Bounds on ground-state correlations in the Hubbard model of poly(1,3-cyclobutadienylene vinylidene)

An infinite chain of C6H4 units is modelled by one π orbital on each of the sites A, B, C, D, E, F (carbon). Each cell's bonds, with the far end's cell offset in brackets, are of three types:
  α: E–F, with t = 2.6
  β: A–B, A–D, B–C, C–D, with t = 2.4
  γ: C–E, E–A(1), with t = 2.2
Coordination numbers are 3 for A, C and E, 2 for B and D, and 1 for F.

  H = −Σ_bonds t T_ij + Σ_sites (U/2) q_i²,

with T_ij = Σ_σ (c†_iσ c_jσ + h.c.) and q_i = n_i − 1. Here U = 5. Energies are in eV. There is n = 1 electron per site, and e is the ground-state energy per site. What can be proved about ⟨q(E0)²⟩ and ⟨T(C0,E0)⟩ and about other local means, in any ground state averaged over the translations and point symmetries of H? Sites are named by position, so B1 is site B of cell 1.

Bounds and proved ranges are rounded outwards (lower ends down, upper ends up). Percentages and ratios come from the printed numbers.

Averaging also over spin rotations and the particle–hole symmetry changes none of the means bounded here. The state's expectation values (moments) have the given density, and obey four more kinds of constraint. Minimizing and maximizing a mean over all symmetric moments that do so is a semidefinite program, whose dual certifies the range.

Positivity: ⟨O†O⟩ ≥ 0 for every O on one bond, and for all linear combinations of the following. Operators are taken from windows: those of radius 0 to 3, counted in bonds, around the sites C0 E0 hold 2, 6, 9 and 11 sites. The largest supplies c_i; b_i. That of radius 2 supplies S_i; {n_i, n_i²}; c_i c_i; c†_i c_j; c_i c_j; ñ_i c_j; S_i c_j; c†_i c_j c_j; S_i S_j; ñ_i c_l. Here a pair i, j is a bond; l is two bonds from i; ñ_i = n_i − 1; b_iσ = (2n_i,−σ − 1)c_iσ; S is the spin. Adjoints and all spin components are included. These involve 811 moments and give e ≥ −1.9837.

Energy: a ground state lies below every trial state. Uncorrelated sites, filled at random so as to minimize just the on-site terms, have energy 0. A Hartree–Fock state (local spins up to 0.33, hardly any net spin) gives e ≤ −1.8302. Matrix-product states of bond dimension 16, 40 and 100 give e ≤ −1.9297, −1.9362 and −1.9367. So the moments' energy is held below −1.9367.

Stationarity: ⟨[H, O]⟩ = 0 for every number-conserving O. A search among O of low degree gave 34 independent equations with no new moments, raising the bound to −1.9776. Of six simple examples, the three most violated without stationarity follow. We write P_ij = c†_i↑ c†_i↓ c_j↓ c_j↑ + h.c., X_ij = Σ_σ (c†_iσ c_jσ + h.c.)(n_i,−σ − ½), Y_ij = Σ_σ (c†_iσ c_jσ + h.c.)(n_i,−σ − n_j,−σ)², S_ij = ½ c†_i σ c_j + h.c. (σ being the Pauli matrices) and R_kij = c†_k↑ c†_k↓ (c_i↓ c_j↑ + c_j↓ c_i↑) + h.c.
O = Σ_σ (n_i,−σ − ½) c†_iσ c_jσ − h.c., with i = E0, j = F0, gives after merging equivalent terms
  −2.6 + 5.2⟨q(E0)²⟩ − 2.6⟨q(E0) q(F0)⟩ + 10.4⟨S(E0)·S(F0)⟩ + 5.2⟨P(E0,F0)⟩ + 2.5⟨Y(E0,F0)⟩ − 2.2⟨q(E0) T(C0,F0)⟩ + 8.8⟨S(E0)·S(C0,F0)⟩ + 4.4⟨R(E0,C0,F0)⟩ = 0.
From the best trial state's unrounded means these terms are about −2.60000, 1.87803, 0.51423, −3.69460, 1.02846, 3.14623, 0.53574, −1.87950 and 1.07149, with sum 0.00008. Without stationarity, the moments found at the lowest and highest ⟨q(E0)²⟩ make it −3.00 and 2.56.
O = Σ_σ (n_i,−σ − ½) c†_iσ c_jσ − h.c., with i = F0, j = E0, gives after merging equivalent terms
  −2.6 + 5.2⟨q(F0)²⟩ + 4.4⟨X(F0,C0)⟩ − 2.6⟨q(E0) q(F0)⟩ + 10.4⟨S(E0)·S(F0)⟩ + 5.2⟨P(E0,F0)⟩ + 2.5⟨Y(E0,F0)⟩ = 0.
From the best trial state's unrounded means these terms are about −2.60, 1.38, 0.22, 0.51, −3.69, 1.03 and 3.15, which cancel to two decimals. Without stationarity, the moments found at the lowest and highest ⟨q(E0)²⟩ make it −2.23 and 1.56.
O = Σ_σ (n_i,−σ − ½) c†_iσ c_jσ − h.c., with i = E0, j = C0, gives after merging equivalent terms
  −2.2 + 4.4⟨q(E0)²⟩ + 4.8⟨X(E0,B0)⟩ − 2.2⟨q(C0) q(E0)⟩ + 8.8⟨S(C0)·S(E0)⟩ + 4.4⟨P(C0,E0)⟩ + 2.5⟨Y(C0,E0)⟩ − 1.3⟨q(E0) T(C0,F0)⟩ + 5.2⟨S(E0)·S(C0,F0)⟩ + 2.6⟨R(E0,C0,F0)⟩ − 1.1⟨q(E0) T(C0,A1)⟩ + 4.4⟨S(E0)·S(C0,A1)⟩ + 2.2⟨R(E0,C0,A1)⟩ = 0.
From the best trial state's unrounded means these terms are about −2.20, 1.59, 0.10, 0.14, −0.93, 0.29, 1.27, 0.32, −1.11, 0.63, 0.15, −0.54 and 0.29, which cancel to two decimals. Without stationarity, the moments found at the lowest and highest ⟨q(E0)²⟩ make it −1.98 and 1.71.

Stability: the state is a ground state of H − μN for some chemical potential μ, so ⟨O†[H − μN, O]⟩ ≥ 0. This is imposed for linear combinations of one-site operators from the window of radius 2. Particle–hole symmetry allows μ = 0, so they may add or remove particles. For Hermitian O it is the sum rule ⟨[O, [H, O]]⟩ ≥ 0:
  O = q(E0) gives 4.4⟨T(C0,E0)⟩ + 2.6⟨T(E0,F0)⟩ ≥ 0.

The table has the proved ranges as constraints are added, and then as some are weakened again.
constraints | ⟨q(E0)²⟩ | ⟨T(C0,E0)⟩ | seconds
single bonds and energy | 0.000 to 1.000 | −1.475 to 2.000 | 0.2
positivity and energy | 0.228 to 0.502 | 0.551 to 1.120 | 7
+ stationarity | 0.328 to 0.418 | 0.637 to 1.013 | 8
+ stability | 0.329 to 0.409 | 0.637 to 1.013 | 8
all four, with the mean-field ceiling −1.8302 | 0.285 to 0.444 | 0.514 to 1.158 | 8
no energy ceiling | 0.218 to 0.447 | 0.509 to 1.222 | 8
no energy ceiling and no stability | 0.000 to 1.000 | −1.340 to 1.340 | 6
For ⟨q(E0)²⟩, stationarity narrows the range by 67%, and stability then narrows it by 11%. With no ceiling it is 2.9 times as wide, and there stability cuts 77% of the range. For ⟨T(C0,E0)⟩, stationarity narrows the range by 34%. With no ceiling it is 1.9 times as wide, and there stability cuts 73% of the range.

With all constraints, the proved ranges are these, beside uncertified values.
mean | bonds apart | proved range | best trial state | mean field
⟨q(E0)²⟩ | 0 | 0.329 to 0.409 | 0.361 | 0.454
⟨q(A0)²⟩ | 0 | 0.262 to 0.363 | 0.299 | 0.372
⟨q(F0)²⟩ | 0 | 0.175 to 0.336 | 0.266 | 0.309
⟨q(B0)²⟩ | 0 | 0.207 to 0.301 | 0.232 | 0.280
⟨T(C0,E0)⟩ | 1 | 0.637 to 1.013 | 0.769 | 0.862
⟨T(E0,F0)⟩ | 1 | 1.047 to 1.614 | 1.460 | 1.382
⟨T(A0,B0)⟩ | 1 | 0.863 to 0.943 | 0.903 | 0.913
⟨S(E0)·S(F0)⟩ | 1 | −0.423 to −0.191 | −0.355 | −0.226
⟨S(C0)·S(E0)⟩ | 1 | −0.219 to −0.019 | −0.106 | −0.108
⟨S(A0)·S(B0)⟩ | 1 | −0.336 to −0.068 | −0.285 | −0.162
⟨q(E0) q(F0)⟩ | 1 | −0.238 to −0.118 | −0.198 | −0.239
⟨q(C0) q(E0)⟩ | 1 | −0.124 to −0.032 | −0.066 | −0.093
⟨q(A0) q(B0)⟩ | 1 | −0.117 to −0.060 | −0.088 | −0.104
⟨q(B0) q(D0)⟩ | 2 | −0.102 to 0.016 | −0.037 | −0.057
⟨P(C0,E0)⟩ | 1 | 0.029 to 0.124 | 0.066 | 0.093
⟨P(E0,F0)⟩ | 1 | 0.120 to 0.235 | 0.198 | 0.239

The sign of the spin correlation is antiferromagnetic for ⟨S(E0)·S(F0)⟩, ⟨S(C0)·S(E0)⟩ and ⟨S(A0)·S(B0)⟩. The ranges prove, for instance, ⟨q(E0)²⟩ > ⟨q(B0)²⟩, ⟨T(E0,F0)⟩ > ⟨T(C0,E0)⟩, ⟨T(E0,F0)⟩ > ⟨T(A0,B0)⟩ and ⟨q(A0) q(B0)⟩ > ⟨q(E0) q(F0)⟩. They exclude the mean-field value of ⟨q(E0)²⟩, ⟨q(A0)²⟩, ⟨q(E0) q(F0)⟩ and ⟨P(E0,F0)⟩. The energy itself is known to 2.1% of the 1.9367 gained over the uncorrelated sites: −1.9776 ≤ e ≤ −1.9367 eV.